Quantum free energy of a tilted sextic well at T = 2

With ħ and Boltzmann's constant 1, H = p²/2 + V on the whole line, and V = x⁶ − x² + (1/2)x. Bound F = −T ln Z, where Z = tr e^(−H/T).

Bounds are rounded outwards (lower ones down, upper ones up), and the gaps between them come from the printed numbers, unless stated otherwise.

Take a Gaussian state centred at −1/16 with variances 5/16 in x and 5/2 in p. By Wick, ⟨x⁶⟩ ≈ 0.475001 and ⟨x²⟩ ≈ 0.316406, so ⟨H⟩ ≈ 1.250000 + 0.475001 − 0.316406 − 0.031250 ≈ 1.37735. The variances' product is (n + ½)² = 25/32, and that Bose occupation n gives the entropy S = (n + 1)ln(n + 1) − n ln n ≈ 0.81715. Any state has ⟨H⟩ − TS ≥ F (Gibbs–Bogoliubov), so F ≤ −0.2569.

Oscillator states |n⟩ of frequency 13/5 about −1/10 have ⟨H⟩ ≈ 0.14224n³ + 0.24664n² + 1.2337n + 0.52130, whose lowest values are 0.521, 2.144, 5.113, 10.283, 18.506. By Peierls's inequality their Boltzmann factors sum to at most Z, so all those with n ≤ 39 together give F ≤ −0.3586.

From below, V = (13/12)x² + (1/2)x − 125/108 + P with P = (x² + 5/3)(x² − 5/6)² ≥ 0. Dropping P lowers every level, and leaves a harmonic well with floor −853/702 at −3/13 and ω² = 13/6. The floor plus T ln(2 sinh(ω/2T)), about −1.2151 − 0.5682, gives F ≥ −1.7833.

Golden–Thompson, tr e^(A+B) ≤ tr e^A e^B, puts F above its classical value: Z ≤ √(T/2π) ∫e^(−V/T). The first factor is 0.5642, and interval arithmetic puts the integral at most 2.64134, so F ≥ −0.7979. Keeping ω²x²/2 with the kinetic energy, for ω = 2, Mehler's kernel gives Z ≤ √(ω/(2π sinh(ω/T))) ∫exp((κx² − V)/T) with κ = ω²/2 − Tω tanh(ω/2T) ≈ 0.1515. The first factor is 0.520438, and with κ unrounded the integral is at most 2.74446, so F ≥ −0.7130.

Jensen's inequality for paths about their centroid (Feynman–Hibbs) smears V with variance 1/(12T) = 1/24 into x⁶ + (5/8)x⁴ − (59/64)x² + (1/2)x − 187/4608. The same formula then bounds Z from below, with an integral of at least 2.3473, so F ≤ −0.5618. Binding paths to their centroid with frequency ω = 3 (Feynman–Kleinert) cuts the variance to v = (T/ω²)(u coth u − 1) ≈ 0.0401834, where u = ω/2T, and adds T ln(sinh u/u) − ω²v/2 ≈ 0.00328. The potential is then about x⁶ + 0.6028x⁴ − 0.9273x² + 0.5x − 0.03593. Unrounded, it gives an integral of at least 2.3532, so F ≤ −0.5668.

Another split, picked for its gap in a larger basis, is V = 11x² + (1/2)x − 16 + P with P = (x² + 4)(x² − 2)². Now keep P, and let Π project on the harmonic well's lowest states. The levels of ΠHΠ bound F from above. Replacing P by the smaller PΠ(ΠPΠ)⁻¹ΠP (Bazley–Fox) bounds it from below, and changes only finitely many harmonic levels, so the rest sum exactly. Gaps are relative to the estimated mean energy above V's minimum, Δ ≈ 2.03.
states | F ≥ | F ≤ | gap/Δ | time
2 | −4.996 | 0.502 | 271% | <0.01 s
4 | −0.866 | −0.343 | 26% | <0.01 s
6 | −0.587 | −0.561 | 1.3% | <0.01 s
8 | −0.5821 | −0.5724 | 0.48% | <0.01 s
12 | −0.57955 | −0.57912 | 0.021% | <0.01 s
16 | −0.579450 | −0.579426 | 0.0012% | <0.01 s
24 | −0.5794450 | −0.5794448 | 9.9×10⁻⁶% | <0.01 s
With 12 states the first levels lie in [0.3475, 0.3477], [1.9609, 1.9612], [4.624, 4.627], [7.977, 7.983], [11.88, 11.91]. With the first split, 12 states would leave an unrounded gap of 2.6% of Δ. That split's harmonic bound beats the first row's lower bound.

These are the bounds on F over a range of temperatures, with each simple method's parameters chosen anew.
T | harmonic: F ≥ | classical: F ≥ | Mehler: F ≥ | 24 states | Gaussian: F ≤ | Peierls: F ≤ | Hibbs: F ≤ | Kleinert: F ≤
8 | −12.528 | −9.358 | −9.301 | [−9.226, −9.225] | −8.116 | −8.649 | −9.223 | −9.224
4 | −4.763 | −3.051 | −2.979 | [−2.882, −2.881] | −2.288 | −2.539 | −2.875 | −2.876
2 | −1.784 | −0.798 | −0.713 | [−0.580, −0.579] | −0.256 | −0.358 | −0.561 | −0.566
1 | −0.712 | −0.130 | −0.028 | [0.154, 0.155] | 0.331 | 0.308 | 0.205 | 0.187
1/2 | −0.399 | −0.049 | 0.082 | [0.328, 0.329] | 0.444 | 0.443 | 0.460 | 0.394